H₄³⁺ as an irregular cluster: a lower bound from the local energy, built term by term

An electron moves around these fixed nuclei, with positions (x, y, z) in bohr:
  1: charge 1 at (0, 0.6, 0.5)
  2: charge 1 at (0.3, −1.2, 0.1)
  3: charge 1 at (−1.6, 0.1, −0.3)
  4: charge 1 at (1.3, 0.5, −0.4)
E is the ground-state energy. In atomic units, without the constant repulsion between the nuclei, H = −∇²/2 + V, where V is the sum over the nuclei of −(charge)/(distance from the nucleus). Write Δ for ∇².
A variational calculation with many Gaussians gives E ≈ −2.3189 (computed). The task is to prove a lower bound without a basis set.

Terms that are alike share a coefficient, and are written as sums:
  Σ is over all the nuclei
  Σ_A is over nucleus 1
  Σ_B is over nucleus 2
  Σ_C is over nucleus 3
  Σ_D is over nucleus 4
  Σ_K is over the pair (1, 4), 1.6 apart
  Σ_L is over the pair (1, 2), 1.9 apart
  Σ_M is over the pair (1, 3), 1.9 apart
  Σ_N is over the pair (2, 4), 2.0 apart
  Σ_O is over the pair (2, 3), 2.3 apart
Inside a sum, a is the electron's distance from the first nucleus and b from the second. So |∇a| = 1 and Δa = 2/a, and c = ∇a·∇b is the cosine of the angle between the directions to the two nuclei. Also r² = x² + y² + z².

The local energy of φ = exp(−S) is
  W = Hφ/φ = V + ΔS/2 − |∇S|²/2.
For any state ψ, integration by parts gives ⟨ψ|H − W|ψ⟩ = ∫|∇ψ − ψ∇φ/φ|²/2 ≥ 0, so E ≥ inf W (Barta's inequality). Here S must be finite inside the region. It may have cusps, but no kink across a surface, which would add a delta function to W. W is concave in the coefficients of S, so optimizing them is a convex problem with one constraint for each configuration, and only a few constraints are active. Adding a multiple of f to S changes W at the rate Δf/2 − ∇S·∇f. It can raise the best bound by at most its coefficient times the sum of these rates, weighted by the active constraints' Lagrange multipliers. Limits are for ε → 0⁺. Where W diverges, the constraint is that its leading coefficient is not negative, and the rates are those of that coefficient. The rates use the printed coefficients. Multipliers and optimized values are only computed. The multipliers add up to 1, apart from those where W diverges, and negligible ones are left out. “Proved” means that W ≥ the bound was verified for all configurations by interval arithmetic on boxes, with 1/r as a coordinate far away, and with each pole bounded through its coefficient. Proved bounds are rounded down, and the gaps and their percentages come from the bounds and E as printed.

Start with S = α Σ_A(a) + β Σ_B(a) + γ Σ_C(a) + δ Σ_D(a), a product of orbitals on all the nuclei. W's poles at the nuclei must not be negative, so α ≥ 1, β ≥ 1, γ ≥ 1 and δ ≥ 1. But far away all the ∇a are parallel, so |∇S|² tends to at least 16, and the best bound is only −8. S needs each cusp only near its own nucleus.

Each new term comes from a scan of simple ones, with additive constants sized from the variational calculation. Every candidate in turn is added, with all the coefficients roughly optimized, and one is picked by how close its bound comes to the computed E, with a penalty for a long formula. The other candidates shown are sampled afterwards, favouring those that gain, but leaving out any that beat it or nearly tie. Pairs of the candidates shown are tried too, though some may be skipped. A pair is kept only if it looks clearly better than those tried that include the term picked and have no tiny coefficient. The search also tries dropping a term that it added earlier, or changing any additive constant in it. These tries are reported only when they are adopted.

Round 1. About 350 candidates are tried for a term ηf, including these:
  f = ln(Σ(exp(−1.2a))), for which, with m for the sum, ∇m = Σ((−1.2 exp(−1.2a))∇a), Δm = Σ((1.44 − 2.4/a) exp(−1.2a)) and Δf = Δm/m − |∇m|²/m².
  f = Σ_M(a/(1 + b)), Δf = Σ_M(2/(a(1 + b)) − 2a/(b(1 + b)²) − 2c/(1 + b)² + 2a/(1 + b)³).
  f = √(3 + r²), Δf = 3/√(3 + r²) − r²/((3 + r²)√(3 + r²)).
  f = Σ_N(ln(3 + (a − b)²)), Δf = Σ_N(4(a − b)/(a(3 + (a − b)²)) − 4(a − b)/(b(3 + (a − b)²)) + 4(1 − c)/(3 + (a − b)²) + 8(a − b)²(c − 1)/(3 + (a − b)²)²).
  f = Σ_M(1/(a² + b²)), Δf = Σ_M(−12/(a² + b²)² + 8a²/(a² + b²)³ + 8b²/(a² + b²)³ + 16abc/(a² + b²)³).
  f = Σ_O((a − b)³), Δf = Σ_O(−6a²/b + 30a + 6b²/a − 30b − 12ac + 12bc).
With all the coefficients optimized again:
  f | best η | bound
  ln(Σ(exp(−1.2a))) | −0.90 | −2.41
  Σ_M(a/(1 + b)) | −1.8 | −6.09
  √(3 + r²) | −3.4 | −2.80
  Σ_N(ln(3 + (a − b)²)) | −0.99 | −4.69
  Σ_M(1/(a² + b²)) | no gain (meaning under about 1% of what is left to gain)
  Σ_O((a − b)³) | no gain
Keep ln(Σ(exp(−1.2a))), so that S = α Σ_A(a) + β Σ_B(a) + γ Σ_C(a) + δ Σ_D(a) + η ln(Σ(exp(−1.2a))).
With η = −0.9, δ = 0.18, γ = 0.13, β = 0.16 and α = 0.27, E ≥ −2.416 is proved, which leaves a gap of 0.097 to the computed E.

Round 2. About 310 candidates are tried for a term ζf, including these:
  f = Σ_N(ln(a² + b²)), Δf = Σ_N(12/(a² + b²) − 4a²/(a² + b²)² − 4b²/(a² + b²)² − 8abc/(a² + b²)²).
  f = ln(Σ_A(exp(−0.8a)) + 0.5 Σ_B(exp(−0.8a)) + Σ_C(exp(−0.8a)) + Σ_D(exp(−0.8a))).
  f = Σ_M(1/(a² + b²)).
  f = ln(0.5 Σ_A(exp(−2a)) + Σ_B(exp(−2a)) + Σ_C(exp(−2a)) + Σ_D(exp(−2a))).
With all the coefficients optimized again:
  f | best ζ | bound
  Σ_N(ln(a² + b²)) | no gain
  ln(Σ_A(exp(−0.8a)) + 0.5 Σ_B(exp(−0.8a)) + Σ_C(exp(−0.8a)) + Σ_D(exp(−0.8a))) | 0.080 | −2.410
  Σ_M(1/(a² + b²)) | 0.033 | −2.409
  ln(0.5 Σ_A(exp(−2a)) + Σ_B(exp(−2a)) + Σ_C(exp(−2a)) + Σ_D(exp(−2a))) | 0.13 | −2.392
Keep ln(0.5 Σ_A(exp(−2a)) + Σ_B(exp(−2a)) + Σ_C(exp(−2a)) + Σ_D(exp(−2a))), so that S = α Σ_A(a) + β Σ_B(a) + γ Σ_C(a) + δ Σ_D(a) + η ln(Σ(exp(−1.2a))) + ζ ln(0.5 Σ_A(exp(−2a)) + Σ_B(exp(−2a)) + Σ_C(exp(−2a)) + Σ_D(exp(−2a))).
With ζ = 0.13, η = −1.2, δ = 0.14, γ = 0.113, β = 0.136 and α = 0.24, E ≥ −2.397 is proved, which leaves a gap of 0.078.
At the optimum, the active constraints are:
  (1) (0.09, −0.48, −0.5), 0.96 from nucleus 2: multiplier 0.55
  (2) (−0.05, 1.01, 0.83), 0.53 from nucleus 1: multiplier 0.38
  (3) (1.59, 0.56, −0.49), 0.31 from nucleus 4: multiplier 0.05
  (4) (0.4, −1.5, 0.1), 0.32 from nucleus 2: multiplier 0.02

Round 3. About 310 candidates are tried for a term κf, including these:
  f = Σ_L((a − b)⁴), Δf = Σ_L(8(a − b)³/a − 8(a − b)³/b + 24(1 − c)(a − b)²).
  f = Σ_M(ln(a² + b²)), Δf = Σ_M(12/(a² + b²) − 4a²/(a² + b²)² − 4b²/(a² + b²)² − 8abc/(a² + b²)²).
  f = Σ_O(ln(1 + ab)), Δf = Σ_O(2a/(b(1 + ab)) + 2b/(a(1 + ab)) + 2c/(1 + ab) − a²/(1 + ab)² − b²/(1 + ab)² − 2abc/(1 + ab)²).
  f = Σ_N(ab/(0.3 + a + b)), Δf = Σ_N(2a/(b(0.3 + a + b)) + 2b/(a(0.3 + a + b)) + 2c/(0.3 + a + b) − 2a(2 + c)/(0.3 + a + b)² − 2b(2 + c)/(0.3 + a + b)² + 4ab(1 + c)/(0.3 + a + b)³).
  f = Σ_O(ab/(0.3 + a + b)), Δf = Σ_O(2a/(b(0.3 + a + b)) + 2b/(a(0.3 + a + b)) + 2c/(0.3 + a + b) − 2a(2 + c)/(0.3 + a + b)² − 2b(2 + c)/(0.3 + a + b)² + 4ab(1 + c)/(0.3 + a + b)³).
  f = √(3 + r²).
With all the coefficients optimized again:
  f | rates at (1), (2), (3), (4) | weighted sum | best κ | bound
  Σ_L((a − b)⁴) | 3.2, −30, 0.75, −68 | −11 | −0.00040 | −2.390
  Σ_M(ln(a² + b²)) | 0.15, −0.47, −1.0, −1.0 | −0.17 | −0.038 | −2.388
  Σ_O(ln(1 + ab)) | 0.33, −0.68, −0.83, 1.1 | −0.096 | no gain
  Σ_N(ab/(0.3 + a + b)) | 0.094, −0.44, 0.86, 0.82 | −0.056 | −0.038 | −2.391
  Σ_O(ab/(0.3 + a + b)) | 0.13, −0.42, −0.57, 0.88 | −0.099 | −0.043 | −2.391
  √(3 + r²) | 0.48, −0.35, −0.72, −0.59 | 0.083 | 0.48 | −2.372
Keep √(3 + r²), so that S = α Σ_A(a) + β Σ_B(a) + γ Σ_C(a) + δ Σ_D(a) + η ln(Σ(exp(−1.2a))) + ζ ln(0.5 Σ_A(exp(−2a)) + Σ_B(exp(−2a)) + Σ_C(exp(−2a)) + Σ_D(exp(−2a))) + κ√(3 + r²).
With κ = 0.5, ζ = 0.1, η = −1.234, δ = 0.03, γ = −0.04, β = 0.014 and α = 0.13, E ≥ −2.376 is proved, which leaves a gap of 0.057.
At the optimum, the active constraints are:
  (1) (1.1, 0.18, 0.35), 0.84 from nucleus 4: multiplier 0.446
  (2) (−0.52, 1.02, 0.48), 0.67 from nucleus 1: multiplier 0.34
  (3) (−0.5, −1.1, 0), 0.81 from nucleus 2: multiplier 0.18
  (4) (0.31, −1.38, 0.08), 0.18 from nucleus 2: multiplier 0.03
  (5) (1.48, 0.54, −0.46), 0.19 from nucleus 4: multiplier 0.004
  (6) (ε − 1.6, 0.1, −0.3), on nucleus 3: εW → γ − η − 1.95ζ − 1 (to three digits), multiplier 0.0035

Round 4. About 300 candidates are tried for a term νf, including these:
  f = Σ_D(ln(0.3 + a)), Δf = Σ_D(2/(a(0.3 + a)) − 1/(0.3 + a)²).
  f = Σ_K(ln(a + b)), Δf = Σ_K(2/(a(a + b)) + 2/(b(a + b)) − 2(1 + c)/(a + b)²).
  f = ln(3 + r²), Δf = 6/(3 + r²) − 4r²/(3 + r²)².
  f = xy/(3 + r²)², Δf = 24r²xy/(3 + r²)⁴ − 28xy/(3 + r²)³.
  f = Σ_M(1/(3 + ab)), Δf = Σ_M(−2a/(b(3 + ab)²) − 2b/(a(3 + ab)²) − 2c/(3 + ab)² + 2a²/(3 + ab)³ + 2b²/(3 + ab)³ + 4abc/(3 + ab)³).
With all the coefficients optimized again:
  f | rates at (1), (2), (3), (4), (5), (6) | weighted sum | best ν | bound
  Σ_D(ln(0.3 + a)) | 0.32, −0.37, −0.32, −0.45, 4.9, 0 | −0.035 | no gain
  Σ_K(ln(a + b)) | 0.27, −0.44, −0.36, −0.59, 0.72, 0 | −0.11 | −0.031 | −2.371
  ln(3 + r²) | 0.068, −0.24, −0.041, −0.50, −0.62, 0 | −0.076 | −0.20 | −2.360
  xy/(3 + r²)² | −0.013, 0.089, −0.097, 0.027, −0.032, 0 | 0.0077 | no gain
  Σ_M(1/(3 + ab)) | 0.044, 0.018, 0.016, 0.089, 0.10, −0.21 | 0.031 | 0.12 | −2.371
Keep ln(3 + r²), so that S = α Σ_A(a) + β Σ_B(a) + γ Σ_C(a) + δ Σ_D(a) + η ln(Σ(exp(−1.2a))) + ζ ln(0.5 Σ_A(exp(−2a)) + Σ_B(exp(−2a)) + Σ_C(exp(−2a)) + Σ_D(exp(−2a))) + κ√(3 + r²) + ν ln(3 + r²).
With ν = −0.2, κ = 0.75, ζ = 0.12, η = −1.29, δ = 0.02, γ = −0.052, β = 0 and α = 0.097, E ≥ −2.361 is proved, which leaves a gap of 0.042.

Round 5. About 300 candidates are tried for a term τf, including these:
  f = Σ_L((a − b)²), Δf = Σ_L(12 − 4a/b − 4b/a − 4c).
  f = Σ_D(1/(3 + a²)), Δf = Σ_D(8a²/(3 + a²)³ − 6/(3 + a²)²).
  f = Σ_A(1/(0.3 + a²)), Δf = Σ_A(8a²/(0.3 + a²)³ − 6/(0.3 + a²)²).
  f = ln(Σ_A(exp(−0.8a)) + Σ_B(exp(−0.8a)) + 0.5 Σ_C(exp(−0.8a)) + Σ_D(exp(−0.8a))).
  f = ln(Σ_A(exp(−2a)) + Σ_B(exp(−2a)) + Σ_C(exp(−2a)) + 0.7 Σ_D(exp(−2a))).
  f = ln(Σ_A(exp(−2a)) + Σ_B(exp(−2a)) + 1.5 Σ_C(exp(−2a)) + Σ_D(exp(−2a))).
With all the coefficients optimized again:
  f | best τ | bound
  Σ_L((a − b)²) | no gain
  Σ_D(1/(3 + a²)) | −0.050 | −2.359
  Σ_A(1/(0.3 + a²)) | 0.0048 | −2.357
  ln(Σ_A(exp(−0.8a)) + Σ_B(exp(−0.8a)) + 0.5 Σ_C(exp(−0.8a)) + Σ_D(exp(−0.8a))) | −0.20 | −2.358
  ln(Σ_A(exp(−2a)) + Σ_B(exp(−2a)) + Σ_C(exp(−2a)) + 0.7 Σ_D(exp(−2a))) | 0.054 | −2.355
  ln(Σ_A(exp(−2a)) + Σ_B(exp(−2a)) + 1.5 Σ_C(exp(−2a)) + Σ_D(exp(−2a))) | 0.092 | −2.352
Keep ln(Σ_A(exp(−2a)) + Σ_B(exp(−2a)) + 1.5 Σ_C(exp(−2a)) + Σ_D(exp(−2a))), so that S = α Σ_A(a) + β Σ_B(a) + γ Σ_C(a) + δ Σ_D(a) + η ln(Σ(exp(−1.2a))) + ζ ln(0.5 Σ_A(exp(−2a)) + Σ_B(exp(−2a)) + Σ_C(exp(−2a)) + Σ_D(exp(−2a))) + κ√(3 + r²) + ν ln(3 + r²) + τ ln(Σ_A(exp(−2a)) + Σ_B(exp(−2a)) + 1.5 Σ_C(exp(−2a)) + Σ_D(exp(−2a))).
With τ = 0.09, ν = −0.2, κ = 0.76, ζ = 0.07, η = −1.395, δ = 0.003, γ = −0.06, β = −0.027 and α = 0.088, E ≥ −2.353 is proved, which leaves a gap of 0.034.

In all, S = 0.088 Σ_A(a) − 0.027 Σ_B(a) − 0.06 Σ_C(a) + 0.003 Σ_D(a) − 1.395 ln(Σ(exp(−1.2a))) + 0.07 ln(0.5 Σ_A(exp(−2a)) + Σ_B(exp(−2a)) + Σ_C(exp(−2a)) + Σ_D(exp(−2a))) + 0.76√(3 + r²) − 0.2 ln(3 + r²) + 0.09 ln(Σ_A(exp(−2a)) + Σ_B(exp(−2a)) + 1.5 Σ_C(exp(−2a)) + Σ_D(exp(−2a)))
gives E ≥ −2.353. The gap is 1.5% of the binding energy, −E.